Density-matrix conditions for an 11-site piece of the square lattice in the Hubbard model

The sites, with one orbital each, lie on a square grid:

 1   2   3       4   5
     6   7   8   9  10
                11

The 12 nearest-neighbour bonds are 1–2–3, 4–5, 6–7–8–9–10, 2–6, 3–7, 4–9, 5–10 and 9–11. The Hamiltonian is H = −t Σ hᵢⱼ + U Σ nᵢ↑nᵢ↓, where hᵢⱼ = Σσ (c†ᵢσ cⱼσ + h.c.) hops along a bond. Here t = 1 and U = 4, so energies are in units of t.

We bound E₀, the lowest energy of this finite lattice model with 11 electrons and any spin, by minimizing ⟨H⟩ under conditions that every two-electron density matrix obeys. The dual solutions are verified in interval arithmetic.

Bounds are rounded outwards (lower ones down, upper ones up). Gaps, gains and their percentages come from the printed numbers.

The one-electron levels are ±2.407, ±2.136, ±1.099, ±0.662 and 0 (three times), so 11 free electrons leave an open shell, with three in the three orbitals at 0. The best determinant found, with Sᶻ = 3/2, gives E₀ ≤ −5.277 and a Lanczos vector of spin 3/2 over 213,444 determinants gives E₀ ≤ −6.054, a correlation energy of 0.777.

Averaged over spin rotations and the four permutations of the sites that preserve H, the one- and two-electron density matrices have 2023 distinct entries, which fix ⟨H⟩ and are tied by ⟨Σnᵢ⟩ = 11 and ⟨c†c(Σnᵢ − 11)⟩ = 0. Condition D asks for ⟨A†A⟩ ≥ 0 for every combination A of products cc, which gives blocks of 66 singlet and 55 triplet pairs. Alone, it lets all 55 electron pairs take the ground state of two electrons with the one-body terms divided by 10. That energy is at least −0.4561 for a singlet and −0.4543 for a triplet, so E₀ ≥ 55×(−0.4561) = −25.0855. This puts 7.71 electrons in one orbital.

Q does the same for c†c†, and G for c†c less a constant, with 121 charge and 121 spin operators. T1 and T2 ask for ⟨A†A + AA†⟩ ≥ 0 with A made of ccc or of c†cc, in which three-electron terms cancel. Here their terms lie on at most two sites or on one of the 18 connected triples. Symmetry splits the blocks further.

conditions | largest block | seconds | E₀ ≥ | gap/correlation energy
DQ | 47 | 2.6 | −8.752 | 347%
DG | 83 | 5.2 | −6.630 | 74%
DQG | 83 | 5.2 | −6.557 | 65%
DQG + T1 | 94 | 6.6 | −6.408 | 46%
DQG + T2 terms within a bond | 83 | 6.6 | −6.557 | 65%
DQG + T2 terms on any two sites | 231 | 11 | −6.376 | 41%
DQG + T1 + T2 | 291 | 19 | −6.265 | 27%
DQG at Sᶻ = ½, without the spin average | 165 | 83 | −6.535 | 62%

The optima found violate the missing conditions by these lowest eigenvalues, for A with a unit vector of coefficients over distinct products of spin orbitals.

optimum | Q (singlet, triplet) | G (charge, spin) | T1 (spin ½, 3/2) | T2 (spin ½, 3/2)
D | −4.4, −4.4 | −22, −35 | −3.8, −1.9 | −16, −15
DQ | imposed | −0.69, −0.55 | −0.15, −0.063 | −0.65, −0.64
DG | −0.080, −0.011 | imposed | −0.057, −0.037 | −0.082, −0.042
DQG | imposed | imposed | −0.022, −0.035 | −0.054, −0.045
DQG + T1 | imposed | imposed | imposed | −0.054, −0.025

A most violated T2 operator at the DQG optimum has 10%, 83% and 7% of its weight on one, two and three sites. Of the 0.292 that T1 and T2 gain together, T1 alone brings 51% and T2 within bonds 0%. Taking one block out of DQG lowers its unrounded bound by 0.386 for G's spin block, 0.159 for G's charge block, 0.069 for D's singlets and 0.069 for Q's singlets, and by under 0.001 for D's triplets or Q's triplets. Some of the uncertified optimal moments compare with the symmetry-averaged trial state's as follows.

moment | DQ | DQG | all five | trial state
⟨n₁↑n₁↓⟩ | 0.041 | 0.061 | 0.063 | 0.065
⟨n₂↑n₂↓⟩ | 0.060 | 0.106 | 0.113 | 0.115
⟨n₃↑n₃↓⟩ | 0.039 | 0.065 | 0.071 | 0.074
⟨n₄↑n₄↓⟩ | 0.039 | 0.070 | 0.074 | 0.075
⟨n₅↑n₅↓⟩ | 0.056 | 0.085 | 0.090 | 0.093
⟨h₁₂⟩ | 1.320 | 1.114 | 1.113 | 1.124
⟨h₂₃⟩ | 0.722 | 0.730 | 0.717 | 0.701
⟨h₃₇⟩ | 0.848 | 0.784 | 0.789 | 0.782
⟨h₄₅⟩ | 1.088 | 0.929 | 0.921 | 0.929
⟨h₄₉⟩ | 0.545 | 0.634 | 0.630 | 0.602
⟨S₁·S₂⟩ | −1.065 | −0.442 | −0.425 | −0.426
⟨S₂·S₃⟩ | −0.379 | −0.198 | −0.213 | −0.208
⟨S₃·S₇⟩ | −0.507 | −0.225 | −0.250 | −0.251
⟨S₄·S₅⟩ | −0.814 | −0.326 | −0.352 | −0.358
natural occupation 5 | 1.000 | 1.000 | 1.000 | 1.000
natural occupation 6 | 1.000 | 1.000 | 1.000 | 1.000
natural occupation 7 | 1.000 | 1.000 | 0.999 | 1.000

As the electron number N varies, the first three rungs give these lower bounds.

N | best determinant | trial spin | E₀ ≤ | DQ | DG | DQG | last gap/correlation energy
7 | −7.999 | 1/2 | −9.117 | −10.644 | −9.508 | −9.404 | 26%
8 | −7.440 | 0 | −8.692 | −10.743 | −9.351 | −9.214 | 42%
9 | −6.790 | 1/2 | −7.984 | −10.556 | −8.901 | −8.737 | 63%
10 | −6.119 | 0 | −7.192 | −9.990 | −8.092 | −7.931 | 69%
11 | −5.277 | 3/2 | −6.054 | −8.752 | −6.630 | −6.557 | 65%
12 | −2.119 | 0 | −3.192 | −5.990 | −4.435 | −3.931 | 69%
13 | 1.210 | 1/2 | 0.016 | −2.556 | −1.750 | −0.737 | 63%